Error bounds on the occupation of 13a′ in aminoacetonitrile

Aminoacetonitrile, C₂H₄N₂, has the SMILES NCC#N, whose order numbers its heavy atoms. The conformer taken has these (x, y, z) in Å and their images under x → −x: N1 (0, −0.54, 1.09), C2 (0, 0.55, 0.12), C3 (0, 0.13, −1.30), N4 (0, −0.26, −2.40), H on N1 (0.82, −1.13, 0.95), H on C2 (−0.88, 1.18, 0.29). Ĥ is the Coulomb Hamiltonian of 22 electrons (8 more are frozen) in 13 orbitals: 5a′² 6a′² 7a′² 8a′² 1a″² 9a′² 2a″² 10a′² 11a′² 3a″² 12a′² of Hartree–Fock (RHF) in cc-pVDZ, and the lowest 2 of the 9 virtual combinations closest to the STO-3G space. Its rounded integrals define a finite-basis problem, not the continuum one. Energies are in mEh, with totals counted from E(RHF) = −186.961 Eh. The Fock levels are 5a′ −1231 (26% on N4), 6a′ −1199, 7a′ −976 (35% on C2), 8a′ −719 (38% on C2), 1a″ −706, 9a′ −620 (37% on C2), 2a″ −579 (43% on H), 10a′ −561 (86% on N4), 11a′ −471 (41% on N4), 3a″ −457 (51% on N4), 12a′ −431 (73% on N1), 13a′ 292 (45% on C3) and 4a″ 304 (49% on C3). Percentages are uncertified weights of orbitals on atoms (all H together) and, below, of vectors in excitations i → a of the RHF determinant (only the largest are listed).

ψ is the lowest of 1226 ¹A′ states (in Cs), and A is the occupation of 13a′, the number of electrons in that orbital. Operators are projected on these states. Enclose ⟨A⟩ in ψ from the means E, a and standard deviations σ, Δ of Ĥ, A in trial states φ: Ritz vectors in the Hartree–Fock determinant's Krylov spaces. A sharp floor under the second level may be used. Bounds are rounded outwards. Widths are taken from the printed bounds; other table entries, intermediate steps and diagnostics use unrounded values.

As an exception, ratios quoted in the text come from the printed numbers. Bounds on sin θ are rounded up, and the worst-case cos θ down.

The one-electron matrix of A has the rounded eigenvalues 0 (×12), 1. Filling the unrounded ones from either end with 11 pairs gives A₋ = 0 ≤ A ≤ A₊ = 2. The determinant is an eigenstate of A, with Δ = 0, and its σ² = 316² is 30% 11a′ 3a″ → 13a′ 4a″, 16% 3a″² → 4a″² and 11% 11a′² → 13a′². The second ¹A′ level (46% 3a″ → 4a″), rounded down, is β = 317. A verified Cholesky factorization of Ĥ − β plus a rank-one term proves that only ψ lies below it (this step needs the whole matrix, and is not timed below).

Write ψ = φ cos θ + χ sin θ, with χ ⊥ φ. Any admixture of levels above β adds to the spread of φ's energy, so (Temple, Eckart) tan θ ≤ σ/(β − E), which for Krylov 2 is 103.3/(317 + 68.1): at worst, sin θ = 0.2591 and cos θ = 0.9658. If B ⪰ 0 has mean b in φ, Cauchy–Schwarz gives ⟨B⟩ ≥ ⟨ψ|B|φ⟩²/b ≥ (b cos θ − Δ sin θ)²/b for a positive bracket (Weinhold). Here a = 0.044 and Δ = 0.2557. For B = A the bracket is 0.044×0.9658 − 0.2557×0.2591 = −0.024, which adds nothing to A₋. For B = 2 − A the bracket is 1.956×0.9658 − 0.2557×0.2591 = 1.823, so ⟨A⟩ ≤ 2 − 1.823²/1.956 ≈ 0.31.

The same steps for each trial state, with the milliseconds taken to find it, give:
φ | dimension | ms | E | σ | a | Δ | sin θ ≤ | lower | upper
RHF | 1 | <0.1 | 0.0 | 316 | 0.000 | 0 | 0.707 | A₋ | 1.00
Krylov 2 | 2 | 5 | −68.1 | 103 | 0.044 | 0.256 | 0.260 | A₋ | 0.31
Krylov 4 | 4 | 9 | −73.9 | 17.8 | 0.056 | 0.292 | 0.0456 | 0.032 | 0.087
Krylov 6 | 6 | 13 | −74.1 | 7.04 | 0.057 | 0.297 | 0.0180 | 0.046 | 0.068
Krylov 8 | 8 | 17 | −74.1 | 1.79 | 0.0566 | 0.297 | 0.00458 | 0.0539 | 0.0595
Krylov 12 | 12 | 24 | −74.1 | 0.256 | 0.05664 | 0.297 | 0.000656 | 0.05625 | 0.05704
Krylov 16 | 16 | 32 | −74.1 | 0.0582 | 0.05663 | 0.297 | 0.000149 | 0.05654 | 0.05673

The width at Krylov 16 is 0.34% of 0.0566, the distance from RHF's 0 to the uncertified true 0.0566.

Diagonalization (uncertified) gives E₀ = −74.12 and ⟨A⟩ = 0.056634, and locates the slack. For some of the trial states, the table compares the bound on sin θ that an exact E₀ would allow with the true value, and then shows what the error χ is made of and how much it changes ⟨A⟩:
φ | E − E₀ | Eckart's √((E − E₀)/(β − E₀)) | true sin θ | χ | unsigned cosine of χ and (A − a)φ | linear term, sin 2θ ⟨χ, Aφ⟩ | ⟨A⟩ − a
Krylov 2 | 6.0 | 0.13 | 0.067 | 61% doubles | 0.21 | 0.0071 | 0.013
Krylov 4 | 0.27 | 0.027 | 0.018 | 82% doubles | 0.053 | 0.00056 | 0.00087
Krylov 6 | 0.020 | 0.0072 | 0.0038 | 57% doubles | 0.0031 | 7.2×10⁻⁶ | 2.3×10⁻⁵
Krylov 8 | 0.0015 | 0.0020 | 0.0012 | 46% doubles | 0.016 | −1.2×10⁻⁵ | −1.0×10⁻⁵
Krylov 12 | 4.5×10⁻⁵ | 0.00035 | 0.00028 | 89% singles | 0.066 | −1.1×10⁻⁵ | −1.1×10⁻⁵

At Krylov 4, the bound on sin θ is 2.5 times the truth: it allows for an error only 391 above E₀, while the root-mean-square excitation is 979.

With Krylov 16's sin θ ≤ 0.000149, other observables are bounded too:
observable | range | RHF | a | Δ | lower | upper
dipole moment μ_y, Σqy over all charges q, about the centre of nuclear charge (in D) | [−17.2, 19.1] | 0.4257 | 0.3352 | 3.00 | 0.3342 | 0.3361
inverse-distance sum at C2, Σ1/r over the active electrons, with r measured from the C2 nucleus (in a₀⁻¹) | [7.39, 9.51] | 9.0428 | 9.049926 | 0.135 | 9.049885 | 9.049967

Varying C3–N4 (moving its two sides rigidly), with new orbitals, Krylov 16 gives:
C3–N4 | β − E | σ | sin θ ≤ | range | a | Δ | lower | upper
1.00 Å | 519 | 0.0101 | 1.95×10⁻⁵ | [0, 2] | 0.029464 | 0.214 | 0.029455 | 0.029473
1.17 Å | 391 | 0.0582 | 0.000149 | [0, 2] | 0.05663 | 0.297 | 0.05654 | 0.05673
1.30 Å | 314 | 0.175 | 0.000559 | [0, 2] | 0.08272 | 0.359 | 0.08232 | 0.08313
1.40 Å | 269 | 0.360 | 0.00135 | [0, 2] | 0.1057 | 0.406 | 0.1046 | 0.1069

So ⟨A⟩ rises at each step from 1.00 Å to 1.40 Å.